The 3pπ level of He⁺ beside an antiproton at R = 4 bohr

An electron in ℝ³ has H = −½Δ − 2/r_A + 1/r_B in atomic units, with A and B fixed 4 apart. In ξ = (r_A+r_B)/4 and η = (r_B−r_A)/4, 3pπ has axial angular momentum m = 1, one node in ξ and no node in η. We enclose the 3pπ eigenvalue E.

Bounds are rounded outwards (lower ones down, upper ones up). Gaps and percentages come from the printed numbers, unless stated otherwise.

At R = 0 the level is the 3p state of charge 1, at −1/18. At large R, 3pπ becomes A's n = 3 parabolic state with n₁ = 1, n₂ = 0, at −2/9.

With E = −(1/8)p², 2r_Ar_B(H−E) splits into
X = −∂(ξ²−1)∂ + 1/(ξ²−1) + p²(ξ²−1) − 4ξ on ξ > 1 and Y = −∂(1−η²)∂ + 1/(1−η²) + p²(1−η²) − 12η on |η| < 1.
Let α be X's second eigenvalue, and β Y's lowest. Both grow with p, and they cancel at the p of 3pπ. So any p and λ with α ≥ λ ≥ −β prove E ≥ −(1/8)p², and the reverse inequalities prove the reverse.

For a lower bound take p = 0.883 and λ = 2.25, and put ν = 4/2p = 2000/883 and x = 1.766(ξ−1). Expand in Laguerre functions, f = √x e^(−x/2) Σ cₖLₖ⁽¹⁾(x), whose squared norms go as the binomials C(k+1,1). X is the diagonal 3.532(k+1) − ν(ν−1) − 4, plus D†D with D = x d/dx + x/2 − 1117/883, minus 0.883/(x+3.532). D†D is a sum of squares that link neighbouring k. The last term is −1/4 plus more squares, since f²x/(x+3.532) is the minimum of (f−d)² + xd²/3.532 over a second series d with coefficients dₖ. Dropping the squares that reach k ≥ 4 can only lower X − 2.25. It leaves a diagonal tail ≥ 8.29 and this form, exact in the proof and rounded here:
−5.833c₀² − 4.602c₁² + 3.692c₂² + 19.05c₃² + (0.7650c₀ + 2c₁)² + 2(−0.2350c₁ + 3c₂)² + 3(−1.235c₂ + 4c₃)² + 0.25(c₀ − d₀)² + 0.5(c₁ − d₁)² + 0.75(c₂ − d₂)² + (c₃ − d₃)² + 0.1416(d₀ − d₁)² + 0.4247(d₁ − d₂)² + 0.8494(d₂ − d₃)².
Gaussian elimination, here and below on the exact form, gives the pivots 0.392 (d₀), −5.16 (c₀), 1.02 (d₁), 0.189 (c₁), 1.59 (d₂), 12.9 (c₂), 1.27 (d₃), 46.2 (c₃). Each negative one counts an eigenvalue under λ, and with one negative pivot, α ≥ 2.25.

On series Σ (2l+1)uₗPₗ⁽¹⁾(η) of associated Legendre functions, Y + 2.25 has the form Σ C(l+1,2)[(2l+1)(l²+l−9.75)uₗ² + 12(l+2)(uₗ−uₗ₊₁)² + 0.779689(l+2)(l+3)(uₗ−uₗ₊₂)²/(2l+3)]. Dropping the squares that reach l ≥ 7 leaves a tail ≥ 46.25 and this symmetric 6×6 band matrix:
l | diagonal | to l+1 | to l+2 | pivot
1 | 14.62 | −36 | −1.871 | 14.6
2 | 130.4 | −144 | −6.683 | 41.8
3 | 616.0 | −360 | −15.59 | 87.3
4 | 2039 | −720 | −29.77 | 352
5 | 5337 | −1260 | – | 3565
6 | 10094 | – | – | 9598
With no negative pivot, β ≥ −2.25 and E ≥ −(1/8)(0.883)² ≥ −0.0975.

For an upper bound keep every square, but set the coefficients with k ≥ 4 or l ≥ 7 to zero, which can only raise α and β. At p = 0.877, λ = 2.2 and ν = 2000/877, X − 2.2 gives
−5.862c₀² − 4.708c₁² + 3.461c₂² + 18.65c₃² + (0.7805c₀ + 2c₁)² + 2(−0.2195c₁ + 3c₂)² + 3(−1.219c₂ + 4c₃)² + 4(−2.219c₃)² + 0.25(c₀ − d₀)² + 0.5(c₁ − d₁)² + 0.75(c₂ − d₂)² + (c₃ − d₃)² + 0.1425(d₀ − d₁)² + 0.4276(d₁ − d₂)² + 0.8552(d₂ − d₃)² + 1.425d₃²,
with pivots 0.393 (d₀), −5.16 (c₀), 1.02 (d₁), 0.0873 (c₁), 1.29 (d₂), −6.12 (c₂), 3.91 (d₃), 115 (c₃), so α < 2.2. Y + 2.2 gives Σ C(l+1,2)[(2l+1)(l²+l−9.8)uₗ² + 12(l+2)(uₗ−uₗ₊₁)² + 0.769129(l+2)(l+3)(uₗ−uₗ₊₂)²/(2l+3)], which is about −15 at (u₁, u₂, u₃, u₄, u₅, u₆) = (34, 14, 4, 1, 0, 0). So β < −2.2 and E < −0.0961.

Keeping N Laguerre and L Legendre terms, and tuning p, gives these bounds on E. The spreads are the distances between the two bounds on α, and on β, at the true p.
N | L | α spread | β spread | lower | upper | gap/(−E) | time
0 | 0 | – | – | −0.404 | none | – | 6 ms
3 | 2 | 0.02 | 6 | −0.189 | −0.083 | 110% | 8 ms
3 | 4 | 0.02 | 0.1 | −0.0986 | −0.0965 | 2.2% | 8 ms
4 | 6 | 0.005 | 0.0002 | −0.096837 | −0.096773 | 0.066% | 10 ms
5 | 6 | 0.001 | 0.0002 | −0.096806 | −0.096789 | 0.018% | 10 ms
6 | 8 | 0.0002 | 4×10⁻⁸ | −0.0967966 | −0.0967933 | 0.0034% | 10 ms
8 | 8 | 2×10⁻⁵ | 4×10⁻⁸ | −0.09679465 | −0.09679439 | 0.00027% | 10 ms
10 | 8 | 2×10⁻⁶ | 4×10⁻⁸ | −0.096794505 | −0.096794478 | 2.8×10⁻⁵% | 10 ms
13 | 8 | 9×10⁻⁸ | 4×10⁻⁸ | −0.0967944892 | −0.0967944874 | 1.9×10⁻⁶% | 10 ms
The first row, with no squares, solves 8p + 2/p − 4/p² = 14.25. With long cuts but one whole group of squares omitted, the bound is −0.233 without 12(1−η) (141% too low), −0.130 without D†D (34% too low), −0.1033 without p²(1−η²) (6.7% too low) and −0.0981 without the differences of the dₖ (1.3% too low).

Uncertified, the eigenfunctions of X and Y for 3pπ have ⟨ξ⟩ = 2.711, ⟨ξ²⟩ = 9.861, ⟨η⟩ = 0.605 and ⟨η²⟩ = 0.433. So ⟨1/r_A⟩ = (1/2)(2.711 + 0.605)/(9.861 − 0.433) = 0.176, ⟨1/r_B⟩ = (1/2)(2.711 − 0.605)/(9.861 − 0.433) = 0.112. Their unrounded values give ⟨−½Δ⟩ = 0.143 and, by the virial theorem, dE/dR = −0.012.

Changing B's charge at R = 4, cuts that reach a gap of 0.01% before rounding give:
Z_B | p | N | L | E
0 | 1.3 | 4 | 6 | [−0.22223, −0.22221]
−0.25 | 1.2 | 4 | 6 | [−0.18846, −0.18844]
−0.5 | 1.1 | 4 | 6 | [−0.15625, −0.15623]
−0.75 | 1.0 | 5 | 6 | [−0.12565, −0.12564]
−1 | 0.88 | 6 | 6 | [−0.096799, −0.096793]
−1.25 | 0.75 | 8 | 6 | [−0.069881, −0.069876]
−1.5 | 0.60 | 10 | 6 | [−0.045196, −0.045191]